Weighted cluster bounds for the t–Jz model on the tetragonal lattice at n = 4/5

Spin-½ electrons move on an infinite three-dimensional lattice, and the operators c are projected so that no site is doubly occupied. The bond vectors, in the lattice basis, are of two types:
  α (in the layers): (1,0,0), (0,1,0), with t = 1, Jz = 1
  β (between layers): (0,0,1), with t = 0.7, Jz = 0.49
Each site has six bonds.

  H = Σ_bonds [−t T_ij + Jz(Sᶻ_i Sᶻ_j − (1/4) n_i n_j)],

with T_ij = Σ_σ (c†_iσ c_jσ + h.c.), n_i = n_i↑ + n_i↓ and S_i the spin at i. There are n = 4/5 electrons per site, with any magnetization, and e is the ground-state energy per site. How well do clusters of 2 to 10 sites bound e from below?

Bounds are rounded outwards (lower ones down, upper ones up), and a tiny safety margin can shift even round values. Gaps and percentages come from the printed numbers.

Single bonds. Sharing each site's terms equally among its bonds writes H − μ Σ n_i, with μ = 3, as a sum of two-site operators h.
  α, 2 per cell: h = −T_12 + Sᶻ_1 Sᶻ_2 − 0.25 n_1 n_2 − 0.5(n_1 + n_2). With N = 0 to 2 electrons the lowest levels are 0, −1.5 and −1.5.
  β, 1 per cell: h = −0.7 T_12 + 0.49 Sᶻ_1 Sᶻ_2 − 0.1225 n_1 n_2 − 0.5(n_1 + n_2). The levels are 0, −1.2 and −1.245.
A cell has ⟨Σ n_i⟩ = 0.8, so e ≥ 2 × (−1.5) − 1.245 + 3 × 0.8 = −1.8450.

Upper bounds come from trial states. Uncorrelated sites, filled at random, have energy −0.3984. A Fermi sea with one fixed spin direction on each site (a net spin of 0.32 per site) gives e ≤ −1.0322. Separate rods holding 2/3 of the bonds, in matrix-product states of bond dimension 120, give e ≤ −1.0794. A gap is the distance from a lower bound to −1.0794, relative to the energy −0.3984 + 1.0794 = 0.6810 gained over the uncorrelated sites.

Anderson's clusters. Averaging a ground state over the lattice's symmetries keeps its energy and gives equivalent terms equal means. So if a cluster operator h has the same total coefficient, for each type of term, as one cell of H − μ Σ n_i, then e − 0.8μ = ⟨h⟩, which is at least the lowest level λ of h over all sectors of particle number and Sᶻ. Each bound has its own best μ, and a cluster's means refer to a mixture of the lowest states of h with the right density. The table gives the lower bound on e when each total is shared equally, and when the shares are optimized. Sites are named by position, so 100 is the site at (1,0,0).
row | sites | shape | bonds | largest sector | equal weights | optimized | gap | seconds
(a) | 000 001 010 | path | 1α 1β | 6 | −1.8843 | −1.8271 | 110% | <0.1
(b) | 000 001 010 011 | 4-ring | 2α 2β | 12 | −1.7082 | −1.7082 | 92% | <0.1
(c) | 000 001 010 100 | star | 2α 1β | 12 | −1.7787 | −1.6965 | 91% | <0.1
(d) | 000 001 010 100 110 | 4-ring, one dangling site | 4α 1β | 30 | −1.7189 | −1.6304 | 81% | 0.1
(e) | 001 010 011 021 111 | star | 3α 1β | 30 | −1.6988 | −1.5797 | 73% | 0.2
(f) | 000 001 010 011 100 110 | two 4-rings | 5α 2β | 90 | −1.5828 | −1.5583 | 70% | 0.3
(g) | 011 101 110 111 121 211 | star | 4α 1β | 90 | −1.5928 | −1.4752 | 58% | 0.3
(h) | 000 001 010 011 100 101 110 | three 4-rings | 6α 3β | 210 | −1.5429 | −1.5257 | 66% | 0.6
(i) | 011 101 110 111 112 121 211 | star | 4α 2β | 210 | −1.4804 | −1.3961 | 47% | 0.6
(j) | 000 001 010 011 100 101 110 111 | six 4-rings | 8α 4β | 560 | −1.4855 | −1.4855 | 60% | 0.5
(k) | 011 021 101 110 111 112 121 211 | 4-ring, four dangling sites | 6α 2β | 560 | −1.5503 | −1.3961 | 47% | 2
(l) | 000 001 010 011 020 100 101 110 111 | six 4-rings, one dangling site | 9α 4β | 1680 | −1.4868 | −1.4659 | 57% | 3
(m) | 001 011 021 101 110 111 112 121 211 | two 4-rings, three dangling sites | 8α 2β | 1680 | −1.5591 | −1.3948 | 46% | 6
(n) | 000 001 010 011 020 100 101 110 111 120 | seven 4-rings | 11α 4β | 4200 | −1.4813 | −1.4456 | 54% | 15
(o) | 001 010 011 021 101 110 111 112 121 211 | three 4-rings, two dangling sites | 9α 3β | 4200 | −1.5264 | −1.3929 | 46% | 30
With equal weights (d), (j), (k), (l), (m), (n) and (o) each lose to some smaller cluster. Optimized, (g) with 6 sites beats every equal-weight row. At equal size, optimized (c) beats (b), (e) beats (d), (g) beats (f), (i) beats (h), (k) beats (j), (m) beats (l) and (o) beats (n) despite having fewer bonds.

Number the sites as listed, from 1. Row (a) has bonds α 13, β 12. Its optimized weights, at μ = 2.91, round to
  h = −2 T_13 − 0.7 T_12 + 2 Sᶻ_1 Sᶻ_3 + 0.49 Sᶻ_1 Sᶻ_2 − 0.5 n_1 n_3 − 0.1225 n_1 n_2 − 1.46 n_1 − 0.45 n_2 − n_3.
With 0, 1, 2, … electrons the lowest levels are about 0.00, −3.34, −4.155, −4.155. The proved minimum gives e ≥ −4.1551 + 2.91 × 0.8 = −1.8271.

Row (f) has bonds α 13 15 24 36 56, β 12 34. Its optimized weights, at μ = 1.32, round to
  h = −0.63 T_13 − 0.94(T_15 + T_36)/2 − 0.19 T_24 − 0.24 T_56 − 0.7(T_12 + T_34)/2 + 0.78 Sᶻ_1 Sᶻ_3 + 0.76(Sᶻ_1 Sᶻ_5 + Sᶻ_3 Sᶻ_6)/2 + 0.2 Sᶻ_2 Sᶻ_4 + 0.26 Sᶻ_5 Sᶻ_6 + 0.49(Sᶻ_1 Sᶻ_2 + Sᶻ_3 Sᶻ_4)/2 − 0.28 n_1 n_3 − 0.57(n_1 n_5 + n_3 n_6)/2 + 0.1 n_2 n_4 + 0.25 n_5 n_6 − 0.1225(n_1 n_2 + n_3 n_4)/2 − 0.31(n_1 + n_3)/2 − 0.49(n_2 + n_4)/2 − 0.52(n_5 + n_6)/2.
The levels are about 0.00, −1.24, −2.08, −2.46, −2.615, −2.614, −2.565. The proved minimum gives e ≥ −2.6149 + 1.32 × 0.8 = −1.5589. A separate certificate, not shown, has less rounded coefficients, and its own minimum over all particle numbers gives −1.5583.

Row (g) has bonds α 14 24 45 46, β 34. Its optimized weights, at μ = 1.15, round to
  h = −2(T_14 + T_24 + T_45 + T_46)/4 − 0.7 T_34 + 2(Sᶻ_1 Sᶻ_4 + Sᶻ_2 Sᶻ_4 + Sᶻ_4 Sᶻ_5 + Sᶻ_4 Sᶻ_6)/4 + 0.49 Sᶻ_3 Sᶻ_4 − 0.5(n_1 n_4 + n_2 n_4 + n_4 n_5 + n_4 n_6)/4 − 0.1225 n_3 n_4 + 0.05(n_1 + n_2 + n_5 + n_6)/4 − 0.15 n_3 − 1.05 n_4.
The levels are about 0.00, −1.87, −2.355, −2.396, −2.395, −2.395, −2.395. The proved minimum gives e ≥ −2.3960 + 1.15 × 0.8 = −1.4760. A separate certificate with less rounded coefficients gives −1.4752.

Row (i) has bonds α 14 24 46 47, β 34 45. In its certificate, at μ = 0.76, h is the sum over rows of the coefficient times the average of the operators.
operators | equal share | mean at equal shares (uncertified) | optimized coefficient, rounded
n_i, total −0.76:
  n_1, n_2, n_6, n_7 | 4/7 | 0.77 | 0
  n_3, n_5 | 2/7 | 0.94 | 0
  n_4 | 1/7 | 0.62 | −0.76
The terms that leave no choice add −2(T_14 + T_24 + T_46 + T_47)/4 − 0.7(T_34 + T_45)/2 + 2(Sᶻ_1 Sᶻ_4 + Sᶻ_2 Sᶻ_4 + Sᶻ_4 Sᶻ_6 + Sᶻ_4 Sᶻ_7)/4 − 0.5(n_1 n_4 + n_2 n_4 + n_4 n_6 + n_4 n_7)/4 + 0.49(Sᶻ_3 Sᶻ_4 + Sᶻ_4 Sᶻ_5)/2 − 0.1225(n_3 n_4 + n_4 n_5)/2.
The levels are about 0.00, −1.56, −2.003, −2.003, −2.004, −2.004, −2.005, −2.005. The proved minimum gives e ≥ −2.0051 + 0.76 × 0.8 = −1.3971. A separate certificate with less rounded coefficients gives −1.3961. Equal weights let ⟨n_3⟩ exceed ⟨n_4⟩ by 0.32, and the optimum brings both to about 0.80.

Reweighting (i) gains 0.0843, or 21% of its gap at equal weights.

The gap 0.3167 of (i) splits among the terms of H by the difference of their uncertified means:
term | coefficient per site | mean in the bound | in the best trial state | part of the gap
T_ij on α bonds | −2 | 0.314 | 0.205 | 0.218
T_ij on β bonds | −0.7 | 0.245 | 0.077 | 0.118
Sᶻ_i Sᶻ_j on α bonds | 2 | −0.088 | −0.098 | −0.020
n_i n_j on α bonds | −0.5 | 0.621 | 0.630 | −0.005
Sᶻ_i Sᶻ_j on β bonds | 0.49 | −0.068 | −0.054 | 0.007
n_i n_j on β bonds | −0.1225 | 0.630 | 0.642 | −0.001

Result: −1.3929 ≤ e ≤ −1.0794, a gap of 46%. The lower bound comes from row (o), by a separate certificate that is not shown. The best mean-field energy found, −1.0322, is too high by 0.0472 to 0.3607.